Delsarte–Yudin and Cohn–Woo three-point bounds for 29 particles on the sphere S¹³ with the Coulomb repulsion 1/r

N = 29 classical particles lie on the unit sphere in ℝ¹⁴, and r is the chord between two. The energy E sums 1/r over all 406 pairs, and E₀ is its minimum.

Bounds are rounded outwards (lower ones down, upper ones up). The percentages that pairs and triples leave or close come from the printed bounds.

With t = x·y = 1 − r²/2, a pair has f(t) = 1/(2 − 2t)^(1/2). The zonal polynomials of S¹³ are P₁ = t, P₂ = (14t² − 1)/13, P₃ = (16t³ − 3t)/13, P₄ = (96t⁴ − 32t² + 1)/65, … By the addition theorem, each structure factor S_k = 1 + (2/29) Σ_pairs P_k(t) is a sum of squares. For h = Σ c_k P_k,
E = 420.5 c₀ − 14.5 h(1) + Σ_pairs (f − h) + 14.5 Σ_(k≥1) c_k S_k,
so E₀ ≥ 420.5 c₀ − 14.5 h(1) if h ≤ f and c₁, c₂, … ≥ 0.

Where should h touch f? The uniform moments are ⟨t^j⟩ = 0, 1/14, 0, 3/224, … If S₁ to S_m vanished, a particle's 28 partners would have Σ t^j = 29⟨t^j⟩ − 1 = −1, 15/14, −1, −137/224, … up to j = m. Rule m, the Gauss or Radau quadrature for these sums, puts w partners at each root t of a polynomial. As f's derivatives are nonnegative, its Hermite interpolant there is an h ≤ f. Each has c_k ≥ 0, and proves E₀ ≥ 14.5 Σ w f. The last column is the rule's own 1 + Σ w P_(m+1)(t), which no real configuration can make negative. All entries are calculated from the unrounded t and w.
m | polynomial | t (w) | f(t) | lower bound | S_(m+1)
1 | 28t + 1 | −1/28 (28) | 0.6948 | 282.09 | −1.1
2 | (t + 1)(378t − 1) | −1 (1.07), 0.003 (26.93) | 0.5000, 0.7080 | 284.234 | −0.088
3 | 196t² + 182t − 1 | −0.934 (1.23), 0.005 (26.77) | 0.5085, 0.7090 | 284.303 | 2.3
At m = 4, the rule has a root outside (−1, 1). Rule 3 has S₅ = 0.24, S₆ = 1.6, S₇ = 0.41, S₈ = 1.5, S₉ = 0.58, and nothing negative up to k = 16, so by duality those degrees add nothing.

For an explicit h of degree 3, round the nodes to −0.9, −0.9, 0, 0 (doubled where h is tangent). Calculated unrounded and shown to 5 decimals, f's divided differences are
order 0: 0.51299, 0.51299, 0.70711, 0.70711
order 1: 0.135, 0.21569, 0.35355
order 2: 0.08965, 0.15319
order 3: 0.07059
h = 0.51299 + 0.135(t + 0.9) + 0.08965(t + 0.9)² + 0.07059(t + 0.9)²t
= 0.70711 + 0.35355t + 0.21672t² + 0.07059t³
= 0.72259 + 0.36679 P₁ + 0.20124 P₂ + 0.05735 P₃.
Here f − h = (t + 0.9)²t² f⁽⁴⁾(ξ)/24 ≥ 0, h(1) = 1.34797 and E₀ ≥ 284.30.

Could real particles follow rule 3? Call its shells A, B. The polynomials ℓ_a = Σ ℓ_ak P_k that are 1 on shell a and 0 on the others are 0.0058 − 1.0644 P₁, 0.9942 + 1.0644 P₁. Sums of their products would be uniform averages, so a pair in shell c, at t, would carry 29 Σ ℓ_ak ℓ_bk P_k(t)/n_k − ℓ_a(1)δ_bc − ℓ_b(1)δ_ac triangles with the other sides a and b, where n_k = 1, 14 counts harmonics. The table uses the unrounded t and ℓ.
ab on c | Gram determinant | count
AA on A | −3.247 | −0.074
AB on A | −0.735 | 0.301
BB on A | 0.127 | 26.472
AA on B | −0.735 | 0.014
AB on B | 0.127 | 1.213
BB on B | 1 | 24.559
The count is negative for AA on A. The count is positive, although a negative determinant forbids the triangle, for AB on A and AA on B. About one particle, each of its B partners would see others at azimuthal cosines −0.934 (×1.213), 0.005 (×24.559), so (from the unrounded values) their structure factors on S¹² would start 0, 0, 0.01, 2.29, 0.25, 1.53.

For three distinct particles x, y, z let u = x·y, v = x·z, p = y·z − uv and q = (1 − u²)(1 − v²). The zonal polynomials of the azimuths about x become Q₀ = 1, Q₁ = p, Q₂ = (13p² − q)/12, Q₃ = (5p³ − pq)/4, Q₄ = (85p⁴ − 30p²q + q²)/56, Q₅ = (323p⁵ − 170p³q + 15pq²)/168, … Averaged over triples, M_k[i, j] = 27⟨u^i v^j Q_k⟩ + ⟨u^(i+j) (1 − u²)^k⟩ is positive semidefinite, by the same addition theorem, and the Gram determinant requires q ≥ p². A semidefinite program adds this up to total degree D, and interval arithmetic verifies its bound.
D | moments | nearest shells t (w) with w > 0.06, uncertified | lower bound | seconds
6 | 22 | −1 (0.7), −0.82 (0.5), 0.01 (26.7) | 284.3227 | 0.3
8 | 40 | −1 (0.8), −0.86 (0.4), −0.12 (2.2), 0.01 (24.7) | 284.3530 | 0.7
10 | 66 | −1 (0.9), −0.8 (0.2), −0.36 (0.1), −0.01 (24.1), 0.11 (2.7) | 284.3590 | 2.5
12 | 101 | −1 (0.9), −0.86 (0.1), −0.06 (8.2), 0.03 (18.5), 0.24 (0.3) | 284.3613 | 2.3
14 | 146 | …, −0.79 (0.1), −0.31 (0.1), −0.03 (16.2), 0.04 (10.4), 0.27 (0.2) | 284.3624 | 3.7
16 | 203 | −1 (0.9), −0.79 (0.1), −0.04 (10.2), 0.02 (16.4), 0.22 (0.3) | 284.3627 | 12

The best of 1000 numerical descents has, numerically, 3 kinds of site (14 + 14 + 1). Its pairs lie at t = −0.997 (×14), −0.231 (×14), −0.049 (×91), −0.019 (×91), 0.037 (×182), 0.160 (×14), where f = 0.5003, 0.6372, 0.6902, 0.7004, 0.7205, 0.7713 (at the unrounded t). Its verified energy gives 284.3627 ≤ E₀ ≤ 284.4102. Random positions average 296.19, so the correlation energy (the amount that the upper bound saves) is 11.78. Pairs alone leave 0.91% of the correlation energy. Triples close 18.4% of that at D = 6, 46.6% at D = 8, 52.2% at D = 10, 54.4% at D = 12, 55.4% at D = 14 and 55.7% at D = 16, leaving 0.40%.

At D = 8 the gain over pairs (uncertified) falls to 93% without q ≥ p², 57% without M₀, 35% without M₁ and 57% without M₂. It stays above 95% without any one of M₃ and M₄. At D = 16, S₁ to S₅ are 0, 0.0016, 0.0027, 2.4, 0.046 in the relaxed optimum (where 0 means under 10⁻⁴) and 1.2×10⁻⁶, 4.9×10⁻⁵, 0.042, 2.3, 0.055 in the trial. On the trial, the certificate's slack comes from penalized triangles (56%), M₀ (36%) and smaller terms (8%). No pair's slack can exceed the gap, so interval bounds on it show that a ground state has every r ≥ 0.41.